Ising model on the checkerboard lattice, with J₁, J₂, J₂′, W and h

The infinite checkerboard lattice consists of the integer points (x, y) with x + y odd, with metric R² = x² + y². Only symmetries that also keep the grid of points with x and y both even count. Each site has a spin σ = ±1, and H = Σ J σᵢσⱼ + Σ W σᵢσⱼσₖ − Σ h σᵢ, counting each pair once, with couplings labelled by symmetry class. W acts on every image of the right triangle (1,0), (0,1), (2,1) (2 per site).

class | R² | example | pairs per site
1 | 2 | (1,0) to (0,1) | 2
2 | 4 | (−1,0) to (1,0) | 1
2′ | 4 | (0,1) to (2,1) | 1

Bound the ground-state energy per site, E₀, for (J₁, J₂, J₂′, W, h) = (3, 2, 3, −1, 2), (3, 1, 2, 1, 13), (4, −1, 1, 1, 22), (4, 2, 1, −1, 14) and (−3, 3, −1, 2, 2).

With spatial averages M = ⟨σ⟩, C = ⟨σᵢσⱼ⟩ and T = ⟨σᵢσⱼσₖ⟩, the energy per site is E = 2J₁C₁ + J₂C₂ + J₂′C₂′ + 2WT − hM. An inequality that holds in every state of a small cluster can be averaged over all the cluster's symmetry images. That makes it a linear constraint on these moments in any configuration, periodic or not. Below, a, b, c, … are the values on a cluster's sites, in order, and brackets give the classes of their pairs. Each step adds a constraint that the last optimum violates, and minimizes E again. The steps were picked from a wider search, with the final certificate known.

For (3, 2, 3, −1, 2), E = −2M + 6C₁ + 2C₂ + 3C₂′ − 2T. Term by term, E ≥ −15 at the moments (M, C₁, C₂, C₂′, T) = (1, −1, −1, −1, 1).
On the pair a (−1,0), b (1,0) [in class 2], L₁ = ⟨(1−a)(1−b)⟩ = 1 − 2M + C₂ ≥ 0. It was −2 at the last optimum; now linear programming gives E ≥ −13 at (0, −1, −1, −1, 1).
On the right triangle a (1,0), b (0,1), c (2,1) [ab, ac in class 1; bc in 2′], ⟨(a+b+c)²⟩ = 3 + 4C₁ + 2C₂′ ≥ 1, as the sum is odd, so L₂ = 1 + 2C₁ + C₂′ ≥ 0. It was −2; now E ≥ −7 at (0, −1, −1, 1, 1).
On (−1,0), (1,0), (0,1) [ac, bc in 1; ab in 2], (a+b+c)² ≥ 1 gives L₃ = 1 + 2C₁ + C₂ ≥ 0. It was −2, but (0, 0, −1, −1, 1) still reaches −7.
On (1,0), (0,1), (2,1) [ab, ac in 1; bc in 2′; abc in T], L₄ = ⟨(1−a)(1−b)(1−c)⟩ = 1 − 3M + 2C₁ + C₂′ − T ≥ 0. It was −1; now E ≥ −19/3 at (−1/3, 0, −1, −1, 1).
On the sites of L₁, L₅ = ⟨(1+a)(1+b)⟩ = 1 + 2M + C₂ ≥ 0. It was −2/3; now E ≥ −5 at (0, 0, −1, −1, 0).
The certificate is E + 5 = L₂ + 2L₄ + 2L₅, in which no term is negative. From above, a search of periodic cells suggests σ = −1 only where x + y ≡ 1 mod 4 (4-site √2×√2 cell). Per cell 4 of 8, 4 of 4 and 4 of 4 pairs are antiparallel, which matches the optimum, so E₀ = −5.
Relative to the ordering energy (a uniformly random configuration’s energy minus this one’s), 5, the gap went 200%, 160%, 40%, 40%, 27%, 0, and dropping one constraint reopens it to 40% (L₂), 40% (L₄) or 27% (L₅). For general couplings the multipliers are J₂′ + 2W on L₂, J₁ − J₂′ on L₃, −2W on L₄, (−6W − h)/2 on L₅ and (2J₂ + 2J₂′ + 6W + h − 2J₁)/2 on (1 + C₂). Varying h alone, the proof holds for 2 ≤ h ≤ 6.

For (3, 1, 2, 1, 13), E = −13M + 6C₁ + C₂ + 2C₂′ + 2T. With L₁ to L₅, E ≥ −12 at (1, 0, 1, 1, −1).
On (1,0), (0,1) [in class 1], L₆ = ⟨(1−a)(1−b)⟩ = 1 − 2M + C₁ ≥ 0. It was −1; now E ≥ −10 at (1, 1, 1, −1, −1).
On (0,1), (2,1) [in class 2′], L₇ = ⟨(1−a)(1−b)⟩ = 1 − 2M + C₂′ ≥ 0. It was −2; now E ≥ −28/3 at (1/3, −1/3, −1/3, −1/3, −1).
On the square a (1,0), b (0,1), c (2,1), d (1,2) [ab, ac, bd, cd in 1; ad, bc in 2′], ⟨(a+b+c+d−1)²⟩ = 5 − 8M + 8C₁ + 4C₂′ ≥ 1, so L₈ = 1 − 2M + 2C₁ + C₂′ ≥ 0. It was −2/3; now E ≥ −17/2 at (1/2, 0, 0, 0, −1).
On (1,0), (0,1), (2,1) [bc in class 2′; abc in T], ⟨(1−a)(1−b)(1+c) + (1−a)(1+b)(1−c)⟩ = 2 − 2M − 2C₂′ + 2T, so L₉ = 1 − M − C₂′ + T ≥ 0. It was −1/2; now E ≥ −15/2 at (1/2, 0, 0, 0, −1/2).
The certificate is E + 15/2 = L₁ + (1/2)L₆ + (5/4)L₇ + (11/4)L₈ + 2L₉. Take σ = −1 only at (1,0), with periods (2,2), (2,−2) (4-site √2×√2 cell). Per cell 4 of 8, 2 of 4 and 2 of 4 pairs are antiparallel, which matches the optimum, so E₀ = −15/2.
Relative to the ordering energy, 15/2, the gap went 60%, 33%, 24%, 13%, 0, and dropping one constraint reopens it to 13% (L₁), 33% (L₇), 24% (L₈) or 13% (L₉). Dropping just L₆ costs nothing. For general couplings the multipliers are J₂ on L₁, (h − 2J₂ − 2J₂′ − 6W)/2 on L₆, (2J₂′ + 2W + h − 4J₁ − 2J₂)/4 on L₇, (4J₁ + 2J₂ + 2J₂′ + 6W − h)/4 on L₈ and 2W on L₉. Varying h alone, the proof holds for 12 ≤ h ≤ 24. Above 24 the structure is beaten by σ = +1 everywhere, with moments (1, 1, 1, 1, 1).

For (4, −1, 1, 1, 22), E = −22M + 8C₁ − C₂ + C₂′ + 2T. With L₁ to L₉, E ≥ −13 at (1/2, 0, 1, 0, −1/2).
The certificate is E + 13 = 7L₆ + (5/2)L₇ + (1/2)L₈ + 2L₉ + (1 − C₂). Take σ = −1 only where y ≡ 0 mod 4 (4-site cell). Per cell 4 of 8, 0 of 4 and 2 of 4 pairs are antiparallel, which matches the optimum, so E₀ = −13.
Relative to the ordering energy, 13, dropping one constraint reopens the gap to 38% (L₇), 2.6% (L₈) or 23% (L₉). Dropping just L₆ costs nothing. As C₂′ = −L₆ + (1/2)L₇ + (1/2)L₈, any configuration within ε of E₀ has −(1/7)ε ≤ C₂′ ≤ ε.

For (4, 2, 1, −1, 14), E = −14M + 8C₁ + 2C₂ + C₂′ − 2T. With L₁ to L₉, E ≥ −23/3 at (1/3, −1/3, −1/3, 1, 1/3).
On the square a (0,−1), b (−1,0), c (1,0), d (0,1) [ab, ac, bd, cd in 1; ad, bc in 2], ⟨(a+b+c+d−1)²⟩ = 5 − 8M + 8C₁ + 4C₂ ≥ 1, so L₁₀ = 1 − 2M + 2C₁ + C₂ ≥ 0. It was −2/3; now E ≥ −7 at (1/2, 0, 0, 1, 1/2).
The certificate is E + 7 = L₁ + 3L₄ + L₉ + L₁₀ + (1 − C₂′). Take σ = −1 only where y ≡ 1 mod 4 (4-site cell). Per cell 4 of 8, 2 of 4 and 0 of 4 pairs are antiparallel, which matches the optimum, so E₀ = −7.
Relative to the ordering energy, 7, the gap went 9.5%, 0, and dropping one constraint reopens it to 29% (L₁), 29% (L₄) or 9.5% (L₁₀). Dropping just L₉ costs nothing. The simpler choice of σ = −1 only where x ≡ 0 mod 2 (2-site cell) has moments (0, −1, 1, 1, 0), so the certificate's nonzero term is L₁ = 2, and it lies 2 above the lower bound.

For (−3, 3, −1, 2, 2), E = −2M − 6C₁ + 3C₂ − C₂′ + 4T. With L₁ to L₁₀, E ≥ −13 at (0, 1, −1, 0, −1).
On the sites of L₃, (a+b−c)² ≥ 1 gives L₁₁ = 1 − 2C₁ + C₂ ≥ 0. It was −2; now E ≥ −22/3 at (1/3, 1, 1, −1/3, −1).
On the sites of L₄, L₁₂ = ⟨(1+a)(1−b)(1−c)⟩ = 1 − M − 2C₁ + C₂′ + T ≥ 0. It was −8/3; now E ≥ −7 at (0, 0, −1, 0, −1).
On the square a (1,0), b (0,1), c (2,1), d (1,2), add these lines, whose means follow the arrows:
  a + b + c + d → 4M
  2(ab + ac + bd + cd) → 8C₁
  2(ad + bc) → 4C₂′
  3(abc + abd + acd + bcd) → 12T
Over 2⁴ states the least sum is −4, so L₁₃ = 1 + M + 2C₁ + C₂′ + 3T ≥ 0. It was −2; now E ≥ −6 at (1/5, 1/5, −3/5, 1/5, −3/5).
The certificate is E + 6 = 2L₉ + 3L₁₁ + (1/2)L₁₂ + (1/2)L₁₃. Take σ = −1 everywhere. Per cell 0 of 4, 0 of 2 and 0 of 2 pairs are antiparallel, and the moments are (−1, 1, 1, 1, −1), so E₀ = −6.
Relative to the ordering energy, 6, the gap went 117%, 22%, 17%, 0, and dropping one constraint reopens it to 44% (L₉), 67% (L₁₁), 22% (L₁₂) or 17% (L₁₃).

The searches whose results were kept took 0.5 s.